Rydberg blockade on a king's graph with vacancies (20 atoms), at detuning Δ = −1

20 atoms sit on a square grid of spacing 1 (dots are empty):
  1  .  2  3  .  4
  5  6  .  7  8  9
 10  . 11 12  .  .
  . 13 14 15 16 17
  .  .  . 18 19 20
A radius of 1.6 blockades 40 pairs. No such pair may be doubly excited. In units of half the Rabi frequency, H = −Σ σˣᵢ − Δk on the allowed configurations, where k counts excited atoms and Δ = −1. Bound the lowest energy E₀.

Bounds, including those on Hψ/ψ, ⟨k⟩ and the cliques' levels, are rounded outwards (lower ones down, upper ones up). Widths come from the printed bounds.

Keeping the blockade only inside the cliques {1,5,6}, {2,3,7}, {4,8,9}, {10,13}, {11,12,14,15}, {16,17,19,20}, {18} enlarges the space, which can only lower the energy. Each clique is then a superatom whose drive grows as √size, with lowest level −(−1 + √(1 + 4×4))/2 > −1.562, −(−1 + √(1 + 4×3))/2 > −1.303, −(−1 + √(1 + 4×2))/2 = −1 and −(−1 + √(1 + 4×1))/2 > −0.619, so E₀ ≥ −2×1.562 − 3×1.303 − 1 − 0.619 = −8.652.

Off-diagonal elements are ≤ 0, so E₀ ≥ min Hψ/ψ for any ψ > 0 (Barta). The N(k) configurations with k excitations leave at most F(k) atoms free to be excited. Take ψ = 0.44ᵏ. Then Hψ/ψ (last column) is lowest for an excited set that leaves the most free:
k | N | such a set | its free atoms | F | −k/0.44 + k − 0.44F ≥
0 | 1 | {} | {1…20} | 20 | −8.8
1 | 20 | {1} | {2,3,4,7…20} | 17 | −8.76
2 | 150 | {1,10} | {2,3,4,7,8,9,11,12,14…20} | 15 | −9.15
3 | 538 | {1,2,10} | {4,8,9,11,12,14…20} | 12 | −9.1
4 | 970 | {1,2,4,10} | {11,12,14…20} | 9 | −9.06
5 | 848 | {1,2,4,10,11} | {16…20} | 5 | −8.57
6 | 315 | {1,2,10,11,17,18} | {4,8,9} | 3 | −8.96
7 | 38 | {1,2,4,10,11,17,18} | {} | 0 | −8.91
So this ψ gives E₀ ≥ −9.15. From above, ψ = 0.4ᵏ weights the rows by N×0.16ᵏ ≈ 1, 3.20, 3.84, 2.20, 0.636, 0.0889, 0.00528, 0.000102. The unrounded weights give ⟨k⟩ ≥ 1.869, so E₀ ≤ −(−1 + 2/0.4)⟨k⟩ ≤ −7.47.

Now let ψ be any function of k. Barta gives E₀ ≥ −9.01 if every ratio r(k) = ψ(k+1)/ψ(k) has F(k)r(k) ≤ 9.01 + k − k/r(k−1). Rounding each down:
  r(0) = 9.01/20 → 0.4505
  r(1) = (9.01 + 1 − 1/0.4505)/17 → 0.4582
  r(2) = (9.01 + 2 − 2/0.4582)/15 → 0.443
  r(3) = (9.01 + 3 − 3/0.443)/12 → 0.4364
  r(4) = (9.01 + 4 − 4/0.4364)/9 → 0.4271
  r(5) = (9.01 + 5 − 5/0.4271)/5 → 0.4606
  r(6) = (9.01 + 6 − 6/0.4606)/3 → 0.6611
and finally 9.01 + 7 − 7/0.6611 ≈ 5.4 ≥ 0. This is a tridiagonal eigenproblem with squared off-diagonals (k+1)F(k) = 20, 34, 45, 48, 45, 30, 21. Rayleigh's upper bound replaces F(k) by its mean (k+1)N(k+1)/N(k), giving 20, 2²×150/20 ≈ 30.0, 3²×538/150 ≈ 32.3, 4²×970/538 ≈ 28.8, 5²×848/970 ≈ 21.9, 6²×315/848 ≈ 13.4, 7²×38/315 ≈ 5.91.

Barta's and Rayleigh's bounds, each optimized separately, with parameters counted after symmetry and widths relative to the 7.5867 that driving provably gains:
  ψ(k), from the two tridiagonal eigenvalues (7 parameters): [−9.0036, −7.4834], 20%
  a factor per excited atom (18 parameters, 0.1 s): [−8.4620, −7.5749], 12%
  × a function of k (24 parameters, 0.2 s): [−8.1077, −7.5770], 7.0%
  × a factor per free atom (39 parameters, 0.9 s): [−7.6508, −7.5864], 0.85%
  × pair factors at distance 2 in the blockade graph (75 parameters, 3 s): [−7.6177, −7.5865], 0.41%
  eigenvector (all 2880 configurations): [−7.5868, −7.5867]

Eigenvectors also give E₀ ≥ −7.1257 at Δ = −1.25 and −8.0947 at −0.75. By concavity in Δ, the ground state's ⟨k⟩ lies between 4(7.5867 − 7.1257) = 1.844 and 4(8.0947 − 7.5867) = 2.032.